Band bottom of a hexagonal array of quantum dots with space group P6mm

A particle in the infinite continuum has H = −∇²/(4π²) + V. The cell is spanned by two unit vectors 120° apart and a perpendicular one of length 0.8. With centres in fractional coordinates, V = −0.5 in balls of radius 0.18 centred at (1/3, 2/3, 1/4) and (2/3, 1/3, 1/4); V = −0.5 in a ball of radius 0.25 centred at (0, 0, 1/3); and V = 0 elsewhere. Bound its least energy E₀.

Bounds are rounded outwards (lower ones down, upper ones up), and each term in a sum's upper bound is rounded up. Percentage widths come from the printed numbers.

The balls fill f = 2×(4π/3)×0.18³/(0.8×√3/2) ≈ 0.07052 and (4π/3)×0.25³/(0.8×√3/2) ≈ 0.09447 of the cell. So ⟨V⟩ ≈ −0.082495, its variance is σ² ≈ 0.03444, and −0.5 ≤ E₀ ≤ −0.0824. Wave vectors are listed in the reciprocal basis, so exp(2πi G·r) is periodic for integers G = (h, j, l), and |G|² = (4/3)[h² + hj + j² + 1.171875l²]. The ground state is periodic, and every wave but the constant has kinetic energy t = |G|² ≥ 4/3. Temple's bound is ⟨V⟩ − σ²/(4/3 − 0.5 − ⟨V⟩) ≥ −0.1202. Capping all those t at 4/3 lowers H to 4/3 + V minus 4/3 times the projector on the constant. So E is a lower bound if 4/3 + V − E is positive, with harmonic mean at least 4/3. At E = −0.1159 that mean is 1/(0.07052/(4/3 − 0.3841) + 0.09447/(4/3 − 0.3841) + 0.83501/(4/3 + 0.1159)) ≈ 1.33336.

The Fourier coefficients are V(G) = Σ V f F S, where F = 3(sin x − x cos x)/x³ at x = 2π|G| × radius, and S is the mean of exp(−2πi G·r) over the centres. Let w sum |V(G)|² over a set of equivalent G, so that by Parseval the w total σ². Off the constant, H ≥ t − 0.5, so by the Schur complement any E below 5/6 with Σ w/(t − 0.5 − E) ≤ ⟨V⟩ − E is a lower bound. Try E = −0.096, with F and w calculated from unrounded values:

G | count | t | x | F | S | w | w/(t − 0.404) ≤
(1, 0, 0) | 6 | 4/3 | 1.31, 1.81 | 0.840, 0.707 | −0.5, 1 | 0.002079 | 0.00224
(0, 0, 1) | 2 | 1.5625 | 1.41, 1.96 | 0.814, 0.664 | −i, −0.5 − 0.866i | 0.006732 | 0.00582
(1, 0, 1) | 12 | 139/48 | 1.92, 2.67 | 0.675, 0.446 | 0.5i, −0.5 − 0.866i | 0.001808 | 0.00073
(1, 1, 0) | 6 | 4 | 2.26, 3.14 | 0.573, 0.304 | 1, 1 | 0.007174 | 0.00200
(2, 0, 0) | 6 | 16/3 | 2.61, 3.63 | 0.465, 0.172 | −0.5, 1 | 1.86×10⁻⁸ | 0.00001
(1, 1, 1) | 12 | 5.5625 | 2.67, 3.70 | 0.447, 0.153 | −i, −0.5 − 0.866i | 0.005989 | 0.00117
(0, 0, 2) | 2 | 6.25 | 2.83, 3.93 | 0.398, 0.103 | −1, −0.5 + 0.866i | 0.000577 | 0.00010
(2, 0, 1) | 12 | 331/48 | 2.97, 4.12 | 0.355, 0.062 | 0.5i, −0.5 − 0.866i | 0.000191 | 0.00003

The remaining 0.00989, or 29% of σ², has t ≥ 91/12 and adds at most 0.00138. The total, 0.01348, is under ⟨V⟩ − E ≥ 0.01350, so E₀ ≥ −0.096, which beats −0.1159.

Now keep all waves below t = Λ, and write [g] for a function's matrix in them. Schur's bound subtracts ([V²] − [V]²)/(Λ − 0.5 − E) from [V]. Capping the kinetic energy at Λ replaces [V] by [1/(Λ + V − E)]⁻¹ − Λ + E, since a positive g is at least [1/g]⁻¹. Either way, E is a lower bound if t plus that matrix has no eigenvalue below E.

waves | Λ | Ritz (upper) | Schur | capped | width/(⟨V⟩ − E₀) | time
1 | 4/3 | −0.082 | −0.119 | −0.116 | 310% | 4 ms
21 | 4 | −0.0895 | −0.0970 | −0.0966 | 65% | 7 ms
47 | 6.90 | −0.0930 | −0.0948 | −0.0948 | 16% | 13 ms
149 | 14.1 | −0.09328 | −0.09393 | −0.09392 | 5.8% | 84 ms
393 | 26.9 | −0.09339 | −0.09366 | −0.09365 | 2.4% | 0.99 s
977 | 148/3 | −0.093455 | −0.093554 | −0.093554 | 0.90% | 9.5 s

So −0.093554 ≤ E₀ ≤ −0.093455. The table's percentages take ⟨V⟩ − E₀ as 0.01096. From 149 waves on, the width falls about as Λ^−1.5. The Ritz state has kinetic energy 0.012, and 8.1% and 13% of its weight in the two sets of balls, which fill 7.1% and 9.4%.

Second-order perturbation theory has Σw/t ≈ 0.00156 + 0.00431 + 0.00062 + 0.00179 + 3×10⁻⁹ + 0.00108 + 0.00009 + 0.00003, plus at most 0.00131. Its energy, in [−0.0933, −0.0919], is provably too high.

At other strengths:

V scaled by | ⟨V⟩ | capped, one wave | E₀ from 393 waves
−1 | 0.0825 | 0.0620 | [0.07344, 0.07364]
0.25 | −0.0206 | −0.0224 | [−0.02127, −0.02125]
1 | −0.0825 | −0.1159 | [−0.09365, −0.09339]
4 | −0.3300 | −1.0757 | [−0.5789, −0.5735]